Bounds on the spin states of a linear bridge between formally t₂g⁴ and t₂g⁵ ions

The cluster has eight orbitals and 13 electrons, with model parameters in eV:
- ion A: orbitals xz, yz and xy at ε = −13, with xy raised by 0.3; U = 6, J = 1
- ligand L: orbitals x and y at ε = −8; U = 4, J = 0.8
- ion B: orbitals xz, yz and xy at ε = −15, with xz raised by 0.3; U = 6, J = 1
Each atom has Σ εᵢnᵢ + U Σ nᵢ↑nᵢ↓, plus Kanamori's (U − 5J/2)nᵢnⱼ − 2J Sᵢ·Sⱼ + J(c†ᵢ↑c†ᵢ↓cⱼ↓cⱼ↑ + h.c.) for each pair of its orbitals. The hopping −t Σσ (c†ᵢσ cⱼσ + h.c.) has t = 0.5 for A(xz)–L(x), A(yz)–L(y), B(xz)–L(x) and B(yz)–L(y).

E(S) is this finite model's lowest energy with total spin S, measured from −79.4 eV, the rounded minimum without hopping. Which spin is lowest, and how much of the Hilbert space does a proof need?

Bounds are rounded outwards (lower ones down, upper ones up, after a tiny safety margin that can shift even round values). Differences and percentages come from the printed numbers.

Write n(s) for an atom with n electrons and spin s. The atomic multiplets used below are
- A: 3(3/2) at −29.7; 3(1/2) at −26.7 and −24.7; 4(1) at −28.7; 4(0) at −26.7; 5(1/2) at −24.7
- L: 2(1) at −14.4; 2(0) at −12.8 and −11.2; 3(1/2) at −16; 4(0) at −16
- B: 4(1) at −36.7; 4(0) at −34.825, −34.4 and −31.575; 5(1/2) at −34.7 and −34.4; 6(0) at −29.4

Sort the states of spin S into classes by the multiplet on each atom. If a state's parts have lengths xₖ, then ⟨H⟩ ≥ Σ fₖxₖ² − 2Σ τₖₗxₖxₗ, where fₖ is class k's atomic energy and τₖₗ, for l < k, is the norm of the hopping between two classes. So this comparison matrix's lowest eigenvalue bounds E(S) from below. H also conserves the parity of the electron count in each of {A(xz), L(x), B(xz)}, {A(yz), L(y), B(yz)}, A(xy) and B(xy), so each parity sector can have its own matrix, and E(S) is at least the least of their bounds. Numerically a lowest state lies in (even, even, odd, even) for S = 1/2 and (odd, odd, odd, even) for S = 3/2. There the matrix has 15 classes for S = 1/2 and eight classes for S = 3/2.

class | A L B | f | τ to earlier rows, S = 1/2 | τ to earlier rows, S = 3/2 | x² at the bound, S = 3/2 | true weight
1 | 4(1) 4(0) 5(1/2) | 0 | – | – | 0.946 | 0.974
2 | 4(1) 4(0) 5(1/2) | 0.3 | – | – | 0.025 | 0.0001
3 | 4(0) 4(0) 5(1/2) | 2 | – | no such state | – | –
4 | 5(1/2) 4(0) 4(1) | 2 | no such state | – | 0.001 | 0.001
5 | 4(0) 4(0) 5(1/2) | 2.3 | – | no such state | – | –
6 | 5(1/2) 4(0) 4(0) | 3.875 | – | no such state | – | –
7 | 5(1/2) 3(1/2) 5(1/2) | 4 | 0.500 to 1, 0.500 to 3, 0.611 to 6 | 0.500 to 1, 0.500 to 4 | 0.015 | 0.016
8 | 3(3/2) 4(0) 6(0) | 4.3 | no such state | – | 0.0003 | 0.0001
9 | 5(1/2) 3(1/2) 5(1/2) | 4.3 | 0.500 to 2, 0.500 to 5, 0.252 to 6 | 0.500 to 2, 0.500 to 4 | 0.0005 | 0.00003
10 | 5(1/2) 4(0) 4(0) | 4.3 | 0.500 to 9 | no such state | – | –
11 | 4(1) 3(1/2) 6(0) | 5.3 | 0.500 to 1, 0.500 to 2 | 0.500 to 1, 0.500 to 2, 0.707 to 8 | 0.012 | 0.009
12 | 5(1/2) 4(0) 4(0) | 7.125 | 0.356 to 7, 0.432 to 9 | no such state | – | –
13 | 3(1/2) 4(0) 6(0) | 7.3 | 0.612 to 11 | no such state | – | –
14 | 4(0) 3(1/2) 6(0) | 7.3 | 0.500 to 3, 0.500 to 5, 0.354 to 13 | no such state | – | –
15 | 3(1/2) 4(0) 6(0) | 9.3 | 0.612 to 11, 0.354 to 14 | no such state | – | –
16 | 5(1/2) 2(1) 6(0) | 10.9 | no such state | 0.500 to 7, 0.500 to 9, 0.707 to 11 | 0.0002 | 0.0001
17 | 5(1/2) 2(0) 6(0) | 12.5 | 0.500 to 7, 0.500 to 9, 0.612 to 11, 0.354 to 14 | no such state | – | –
18 | 5(1/2) 2(0) 6(0) | 14.1 | 0.500 to 7, 0.500 to 9, 0.612 to 11, 0.354 to 14 | no such state | – | –

With their entries unrounded, the matrices' lowest eigenvalues are at least −0.12157 and −0.11935. Next, keep all states below a cut in f. Alone they give an upper bound. Keeping their coupling to the rest, whose own block is replaced by floors from its comparison matrix, gives a lower bound. For S = 3/2 the cuts keep 9, 18, 43, 49 and 56 of 56 states. The last row is a verified diagonalization, and the others took 0.5 s in all.

method | E(1/2) | E(3/2)
classes by charge alone | ≥ −0.17905 | ≥ −0.17806
classes by multiplet | ≥ −0.12764 | ≥ −0.11941
classes by multiplet and parity | ≥ −0.12287 | ≥ −0.11935
cut at 1 eV | [−0.123, 0.001] | [−0.120, 0.001]
cut at 3 eV | [−0.123, 0.001] | [−0.120, 0.001]
cut at 6 eV | [−0.11008, −0.10824] | [−0.11057, −0.10942]
cut at 10 eV | [−0.11006, −0.10872] | [−0.11057, −0.10942]
cut at 16 eV | [−0.11006, −0.11005] | [−0.11057, −0.11056]
all states | [−0.110059, −0.110058] | [−0.110566, −0.110565]

For S = 3/2 the multiplet bound in the sector shown misses the last row's upper end by 0.008785 eV, or 7.9% of |E(3/2)|, which measures the gain from hopping. Making the true state's couplings between classes all negative changes nothing, so the slack comes from its parts not attaining the norms and floors. The ground state is a quartet, and the doublet is 0.506 to 0.508 meV higher. Given its upper bound, the rows down to the cut at 6 eV already exclude the other spin shown. Comparing the bounds by multiplet and parity with each other would wrongly favour S = 1/2.

With every hopping scaled, the bound by multiplet and parity and a numerical eigenvector give these brackets.

factor | E(1/2) | E(3/2) | width/|E(3/2)|
0.25 | [−0.00691, −0.00685] | [−0.00690, −0.00685] | 0.73%
0.5 | [−0.02820, −0.02744] | [−0.02801, −0.02747] | 2.0%
1.5 | [−0.317, −0.248] | [−0.295, −0.251] | 18%
2 | [−0.745, −0.443] | [−0.570, −0.457] | 25%